Envelope bounds from Coulomb and oscillator tangents

(a) A particle in two dimensions has H = −∇² + V with V = √(r² + 16)/2 (ħ²/2m = 1). E(n, ℓ) is the level with n radial nodes and angular momentum ℓ. Enclose E(0, 0), E(0, 8) and E(2, 1).
(b) As in (a), with V = √(r² + 16).
(c) As in (a), with V = 8√(r² + 16).

Bounds are rounded outwards (lower ones down, upper ones up). Percentage gaps come from the rounded numbers as printed.

(a) Here V′ = r/(2√(r² + 16)), and
  (r²V′)′ = r²(r² + 24)/(r² + 16)^(3/2) ≥ 0
  (V′/r)′ = −r/(2(r² + 16)^(3/2)) ≤ 0
So V is convex in −1/r and concave in r². It lies above each tangent A − Z/r, with levels A − Z²/(2n + 2ℓ + 1)², and below each tangent B + ω²r², with levels B + ω(4n + 2ℓ + 2).

E(0, 0). The best Coulomb contact solves r³V′ = 1/2, near r = 1.44. At r = 3/2, Z = r²V′ = 27√73/584 and A = V + rV′ = 41√73/146, so E ≥ 41√73/146 − (27√73/584)² > 2.243. For the oscillator r³V′ = 2 near 2.06. At r = 2, ω² = V′/(2r) = √5/40 and B = V − rV′/2 = 9√5/10, so E ≤ 9√5/10 + 2√(√5/40) < 2.486.

E(0, 8). The best Coulomb contact solves r³V′ = 289/2, near r = 6.94. At r = 7, Z = r²V′ = 343√65/130 and A = V + rV′ = 57√65/65, so E ≥ 57√65/65 − (343√65/2210)² > 5.504. For the oscillator r³V′ = 162 near 7.18. At r = 7, ω² = V′/(2r) = √65/260 and B = V − rV′/2 = 81√65/260, so E ≤ 81√65/260 + 18√(√65/260) < 5.682.

E(2, 1). The best Coulomb contact solves r³V′ = 49/2, near r = 4.09. At r = 4, Z = r²V′ = 4√2 and A = V + rV′ = 3√2, so E ≥ 3√2 − (4√2/7)² = 3√2 − 32/49 > 3.589. For the oscillator r³V′ = 72 near 5.61. At r = 6, ω² = V′/(2r) = √13/104 and B = V − rV′/2 = 17√13/26, so E ≤ 17√13/26 + 12√(√13/104) < 4.592.

The bounds, and their gap as a share of the state's kinetic energy, are
level | lower | upper | numerical (uncertified) | kinetic energy (uncertified) | gap
E(0, 0) | 2.243 | 2.486 | 2.4741 | 0.226 | 108%
E(0, 8) | 5.504 | 5.682 | 5.6465 | 1.55 | 11%
E(2, 1) | 3.589 | 4.592 | 4.4838 | 1.07 | 94%

(b) Here V′ = r/√(r² + 16), and
  (r²V′)′ = 2r²(r² + 24)/(r² + 16)^(3/2) ≥ 0
  (V′/r)′ = −r/(r² + 16)^(3/2) ≤ 0
So V is convex in −1/r and concave in r².

E(0, 0). The best Coulomb contact solves r³V′ = 1/2, near r = 1.20. At r = 5/4, Z = r²V′ = 125√281/4496 and A = V + rV′ = 153√281/562, so E ≥ 153√281/562 − (125√281/4496)² > 4.34. For the oscillator r³V′ = 2 near 1.72. At r = 5/3, ω² = V′/(2r) = 3/26 and B = V − rV′/2 = 313/78, so E ≤ 313/78 + 2√(3/26) = 313/78 + √78/13 < 4.70.

E(0, 8). The best Coulomb contact solves r³V′ = 289/2, near r = 5.62. At r = 11/2, Z = r²V′ = 1331√185/740 and A = V + rV′ = 153√185/185, so E ≥ 153√185/185 − (1331√185/12580)² > 9.17. For the oscillator r³V′ = 162 near 5.81. At r = 6, ω² = V′/(2r) = √13/52 and B = V − rV′/2 = 17√13/13, so E ≤ 17√13/13 + 18√(√13/52) < 9.46.

E(2, 1). The best Coulomb contact solves r³V′ = 49/2, near r = 3.36. At r = 7/2, Z = r²V′ = 343√113/452 and A = V + rV′ = 81√113/113, so E ≥ 81√113/113 − (49√113/452)² > 6.29. For the oscillator r³V′ = 72 near 4.57. At r = 5, ω² = V′/(2r) = √41/82 and B = V − rV′/2 = 57√41/82, so E ≤ 57√41/82 + 12√(√41/82) < 7.81.

The bounds, and their gap as a share of the state's kinetic energy, are
level | lower | upper | numerical (uncertified) | kinetic energy (uncertified) | gap
E(0, 0) | 4.34 | 4.70 | 4.680 | 0.328 | 110%
E(0, 8) | 9.17 | 9.46 | 9.407 | 2.37 | 12%
E(2, 1) | 6.29 | 7.81 | 7.666 | 1.63 | 93%

(c) Here V′ = 8r/√(r² + 16), and
  (r²V′)′ = 16r²(r² + 24)/(r² + 16)^(3/2) ≥ 0
  (V′/r)′ = −8r/(r² + 16)^(3/2) ≤ 0
So V is convex in −1/r and concave in r².

E(0, 0). The best Coulomb contact solves r³V′ = 1/2, near r = 0.710. At r = 2/3, Z = r²V′ = 32√37/333 and A = V + rV′ = 608√37/111, so E ≥ 608√37/111 − (32√37/333)² > 32.97. For the oscillator r³V′ = 2 near 1.01. At r = 1, ω² = V′/(2r) = 4√17/17 and B = V − rV′/2 = 132√17/17, so E ≤ 132√17/17 + 2√(4√17/17) < 33.99.

E(0, 8). The best Coulomb contact solves r³V′ = 289/2, near r = 3.09. At r = 19/6, Z = r²V′ = 13718√937/8433 and A = V + rV′ = 5192√937/2811, so E ≥ 5192√937/2811 − (13718√937/143361)² > 47.95. For the oscillator r³V′ = 162 near 3.19. At r = 13/4, ω² = V′/(2r) = 16√17/85 and B = V − rV′/2 = 681√17/85, so E ≤ 681√17/85 + 18√(16√17/85) < 48.90.

E(2, 1). The best Coulomb contact solves r³V′ = 49/2, near r = 1.92. At r = 2, Z = r²V′ = 32√5/5 and A = V + rV′ = 96√5/5, so E ≥ 96√5/5 − (32√5/35)² > 38.75. For the oscillator r³V′ = 72 near 2.56. At r = 5/2, ω² = V′/(2r) = 8√89/89 and B = V − rV′/2 = 306√89/89, so E ≤ 306√89/89 + 12√(8√89/89) < 43.49.

The bounds, and their gap as a share of the state's kinetic energy, are
level | lower | upper | numerical (uncertified) | kinetic energy (uncertified) | gap
E(0, 0) | 32.97 | 33.99 | 33.970 | 0.971 | 105%
E(0, 8) | 47.95 | 48.90 | 48.804 | 7.89 | 12%
E(2, 1) | 38.75 | 43.49 | 43.282 | 5.33 | 89%